A particle in a floor plan of 13 rectangles

· · · A · ·
· · B C D E
F G H I J ·
· K L · M ·

The columns are 2, 1, 3, 3, 4 and 1 wide, and the rows, from the top, 1, 3, 2 and 2 high. Bound the lowest eigenvalue λ of the continuum −∇² in the lettered region, with ψ = 0 on its walls. Where is the coarse lower bound's slack?

Bounds are rounded outwards (lower ones down, upper ones up). Gaps come from the printed bounds.

Enlarging the region lowers λ, so the enclosing 14×8 box gives λ ≥ π²(1/196 + 1/64) ≥ 0.2045. Rounding it into a disc of the same area 78 also lowers it (Faber–Krahn), so λ ≥ 2.4048²π/78 ≥ 0.2329. Along a wall-to-wall chord of length ℓ, the kinetic energy is at least π²/ℓ² per unit probability. Summed over the axis-parallel chords through a point, 1/ℓ² is 1/169 + 1/49 = 218/8281 in H and J; 1/121 + 1/49 = 170/5929 in B and D; 1/169 + 1/36 = 205/6084 in I; 1/121 + 1/36 = 157/4356 in C; 1/169 + 1/16 = 185/2704 in G; 1/49 + 1/16 = 65/784 in L and M; and no less in A, E, F and K. So λ ≥ 218π²/8281 ≥ 0.2598.

The inscribed 10×5 rectangle BCDHIJ gives λ ≤ π²/20 ≤ 0.4935. A better trial state mixes the normalized ground states of four rectangles, each extended by zero: u₁ on BCDHIJ (10×5, level 0.4935), u₂ on DJM (4×7, level 0.8183), u₃ on GHKL (4×4, level 1.234) and u₄ on ACI (3×6, level 1.371). Where they overlap, (∫uᵢuⱼ, ∫∇uᵢ·∇uⱼ) is (0.391, 0.118) for u₁u₂; (0.0602, −0.0579) for u₁u₃; (0.641, 0.240) for u₁u₄. These are rounded to the safe side, and ψ = 10u₁ + 2u₂ + u₃ + u₄ has ∫ψ² ≥ 135.664 and ∫|∇ψ|² ≤ 63.5902, so λ ≤ 0.4688.

Hersch's method gives each shared edge its own number p, and adds p∫ψ² over that edge to the energy on one side and −p∫ψ² on the other, which changes nothing in total. Each rectangle then separates into intervals with these Robin coefficients at their ends (∞ at walls), and λ is at least the lowest rectangle's level. The table gives each interval's two coefficients and its ground state, with rounded constants and coordinates measured within the rectangle, and adds up the exact levels, each rounded down.

rectangle | x ends: ground state | y ends: ground state | level ≥
A | (∞, ∞): sin(πx/3) | (−1.23, ∞): sinh(0.850(1−y)) | 1.096 − 0.723 = 0.373
B | (∞, −0.26): sin(0.265x) | (0.04, ∞): sin(0.548(3−y)) | 0.070 + 0.300 = 0.370
C | (0.26, 0.15): cos(0.349x − 0.64) | (0.16, 1.23): sin(0.499(3−y) + 0.39) | 0.121 + 0.248 = 0.369
D | (−0.15, 1.23): sin(0.185(4−x) + 0.15) | (0.1, ∞): sin(0.580(3−y)) | 0.034 + 0.336 = 0.370
E | (−1.23, ∞): sinh(0.850(1−x)) | (∞, ∞): sin(πy/3) | −0.723 + 1.096 = 0.373
F | (∞, −1.45): sinh(1.44x) | (∞, ∞): sin(πy/2) | −2.077 + 2.467 = 0.390
G | (1.45, −0.94): sinh(0.857x + 0.68) | (0.63, ∞): sin(1.05(2−y)) | −0.734 + 1.112 = 0.378
H | (0.94, 0.05): sin(0.422x + 0.42) | (0.65, −0.04): cos(0.442y − 0.97) | 0.178 + 0.195 = 0.373
I | (−0.05, −0.15): cosh(0.271x − 0.19) | (∞, −0.16): sin(0.668y) | −0.074 + 0.445 = 0.371
J | (0.15, ∞): sin(0.470(4−x)) | (0.65, −0.1): sin(0.390y + 0.54) | 0.220 + 0.151 = 0.371
K | (∞, −0.8): sin(0.759x) | (∞, −0.63): sinh(0.453y) | 0.576 − 0.206 = 0.370
L | (0.8, ∞): sin(0.788(3−x)) | (∞, −0.65): sinh(0.489y) | 0.620 − 0.239 = 0.381
M | (∞, ∞): sin(πx/4) | (∞, −0.65): sinh(0.489y) | 0.616 − 0.239 = 0.377

Hence λ ≥ 0.369, set by C. Subdividing tightens this. Each row below uses the optimal p on its grid for the lower bound, and Rayleigh–Ritz with piecewise biquadratic functions for the upper one. Graded parts grow as 1:3:5:… from both ends.

parts per side | numbers p | functions | lower | upper | gap/upper | time
1 | 15 | 31 | 0.371 | 0.416 | 11% | 7 ms
2 equal | 82 | 165 | 0.383 | 0.409 | 6.4% | 20 ms
4 equal | 372 | 745 | 0.394 | 0.407 | 3.2% | 40 ms
8 equal | 1576 | 3153 | 0.3998 | 0.4054 | 1.4% | 0.1 s
8 graded | 1576 | 3153 | 0.4022 | 0.4049 | 0.67% | 0.1 s
16 graded | 6480 | 12961 | 0.40398 | 0.40474 | 0.19% | 0.8 s

The certificate's 0.369 closes 75% of the gap between the chords' 0.2598 and the upper bound 0.40474.

With undivided rectangles, the best p makes all 13 levels equal, and their Lagrange multipliers act as probabilities. On the best trial state the 13 inequalities have a total slack of 0.40474 − 0.371 ≈ 0.034. The shares, uncertified, are:

rectangle | multiplier | trial probability | slack
C | 33.8% | 34.1% | 25.0%
D | 18.4% | 21.0% | 8.5%
J | 14.4% | 14.3% | 22.8%
I | 12.6% | 13.4% | 5.6%
B | 8.8% | 8.7% | 4.5%
H | 8.0% | 6.0% | 22.0%
M | 1.8% | 1.3% | 4.3%
L | 1.0% | 0.5% | 2.7%
A | 0.7% | 0.5% | 2.7%
G | 0.3% | 0.1% | 0.9%
E | 0.1% | 0.1% | 0.9%
the other two together | 0.1% | <0.1% | 0.1%